A Schur complement for Rydberg atoms with blockade on the complete bipartite graph of 2 + 3 sites

The bonds ⟨ij⟩ are 1–3, 1–4, 1–5, 2–3, 2–4, 2–5. Each atom is 0 or 1 (excited, at energy δ), and bonded atoms are never both excited. Each allowed flip has amplitude −g. Enclose the lowest eigenvalue E₀ for
  (a) g = 3; δ = 4
  (b) g = 1; δ = −4
  (c) g = 1; δ = −6

Bounds, including intermediate ones, are rounded outwards (lower ones down, upper ones up). Percentages come from the rounded numbers as printed.

(a) No off-diagonal element is positive, so by Perron–Frobenius some ground state is nonnegative and has every symmetry. Up to the site permutations (3 4 5), (1 2) and (3 4), the amplitudes (with their weights) are ψ₁ on 00000 (1), ψ₂ on 10000 (2), ψ₃ on 00100 (3), ψ₄ on 11000 (1), ψ₅ on 00110 (3), ψ₆ on 00111 (1). The weight w counts the configurations that share an amplitude. H is symmetric for the squared norm Σ wψ², and ⟨H⟩ = Σ wψ(Hψ)/Σ wψ². On the amplitudes, H acts as
  (Hψ)₁ = −6ψ₂ − 9ψ₃
  (Hψ)₂ = −3ψ₁ + 4ψ₂ − 3ψ₄
  (Hψ)₃ = −3ψ₁ + 4ψ₃ − 6ψ₅
  (Hψ)₄ = −6ψ₂ + 8ψ₄
  (Hψ)₅ = −6ψ₃ + 8ψ₅ − 3ψ₆
  (Hψ)₆ = −9ψ₅ + 12ψ₆

Single out ψ₁, which has the lowest diagonal entry. Call its index a, and write Hₐₖ for the coefficient of ψₖ in (Hψ)ₐ. The block Q of the other amplitudes has no positive off-diagonal element. So for any positive vector u, it exceeds the diagonal matrix of the ratios dₖ = (Qu)ₖ/uₖ by a sum of squares. Eliminating those amplitudes then proves H ≥ E, if E is below every dₖ and Σₖ HₐₖHₖₐ/(dₖ − E) ≤ Hₐₐ − E. With u = (1, …, 1) the ratios are 1, −2, 2, −1, 3, and E = −7.33 passes:
  18/(1 + 7.33) + 27/(−2 + 7.33) ≤ 7.2266 ≤ 7.33.

With u = (4, 5, 2, 3, 2) the ratios are 5/2, 2/5, −4, −4, −3/2, and E = −6.18 passes:
  18/(5/2 + 6.18) + 27/(2/5 + 6.18) ≤ 6.1771 ≤ 6.18.

For an upper bound, ψ = (19, 7, 8, 3, 4, 2) has Hψ = (−114, −38, −49, −18, −22, −12) and ⟨H⟩ = (−2166 − 532 − 1176 − 54 − 264 − 24)/(361 + 98 + 192 + 9 + 48 + 4) = −527/89 ≤ −5.9213. Second-order perturbation theory, Hₐₐ − Σₖ HₐₖHₖₐ/(Hₖₖ − Hₐₐ), gives −9/2 − 27/4 = −11.25, provably too low.

Hence −6.18 ≤ E₀ ≤ −5.9213, a gap of 4.4% of the trial energy's depth below the best unsymmetrized configuration (at 0). Numerically (uncertified) E₀ ≈ −5.9265, so the lower bound has 98% of the slack.

(b) Now
  (Hψ)₁ = −2ψ₂ − 3ψ₃
  (Hψ)₂ = −ψ₁ − 4ψ₂ − ψ₄
  (Hψ)₃ = −ψ₁ − 4ψ₃ − 2ψ₅
  (Hψ)₄ = −2ψ₂ − 8ψ₄
  (Hψ)₅ = −2ψ₃ − 8ψ₅ − ψ₆
  (Hψ)₆ = −3ψ₅ − 12ψ₆

Single out ψ₆. With u = (1, …, 1) the ratios are −5, −6, −7, −10, −10, and E = −13 passes:
  3/(−10 + 13) ≤ 1.0000 ≤ −12 + 13 = 1.

With u = (1, 1, 1, 1, 3) the ratios are −5, −6, −11, −10, −26/3, and E = −12.74 passes:
  3/(−26/3 + 12.74) ≤ 0.7365 ≤ −12 + 12.74 = 0.74.

For an upper bound, ψ = (0, 0, 1, 0, 4, 17) has Hψ = (−3, 0, −12, 0, −51, −216) and ⟨H⟩ = (−36 − 612 − 3672)/(3 + 48 + 289) = −216/17 ≤ −12.7058. Second-order perturbation theory gives −12 − 3/4 = −12.75, provably too low.

Hence −12.74 ≤ E₀ ≤ −12.7058, a gap of 4.8% of the trial energy's depth below the best unsymmetrized configuration (at −12). Numerically E₀ ≈ −12.7082, so the lower bound has 93% of the slack.

(c) Now
  (Hψ)₁ = −2ψ₂ − 3ψ₃
  (Hψ)₂ = −ψ₁ − 6ψ₂ − ψ₄
  (Hψ)₃ = −ψ₁ − 6ψ₃ − 2ψ₅
  (Hψ)₄ = −2ψ₂ − 12ψ₄
  (Hψ)₅ = −2ψ₃ − 12ψ₅ − ψ₆
  (Hψ)₆ = −3ψ₅ − 18ψ₆

Single out ψ₆. With u = (1, …, 1) the ratios are −5, −8, −9, −14, −14, and E = −18.65 passes:
  3/(−14 + 18.65) ≤ 0.6452 ≤ −18 + 18.65 = 0.65.

With u = (1, 1, 1, 1, 2) the ratios are −5, −8, −11, −14, −13, and E = −18.55 passes:
  3/(−13 + 18.55) ≤ 0.5406 ≤ −18 + 18.55 = 0.55.

For an upper bound, ψ = (0, 0, 1, 0, 5, 30) has Hψ = (−3, 0, −16, 0, −92, −555) and ⟨H⟩ = (−48 − 1380 − 16650)/(3 + 75 + 900) = −3013/163 ≤ −18.4846. Second-order perturbation theory gives −18 − 1/2 = −18.5, within the bounds.

Hence −18.55 ≤ E₀ ≤ −18.4846, a gap of 13% of the trial energy's depth below the best unsymmetrized configuration (at −18). Numerically E₀ ≈ −18.4868, so the lower bound has 97% of the slack.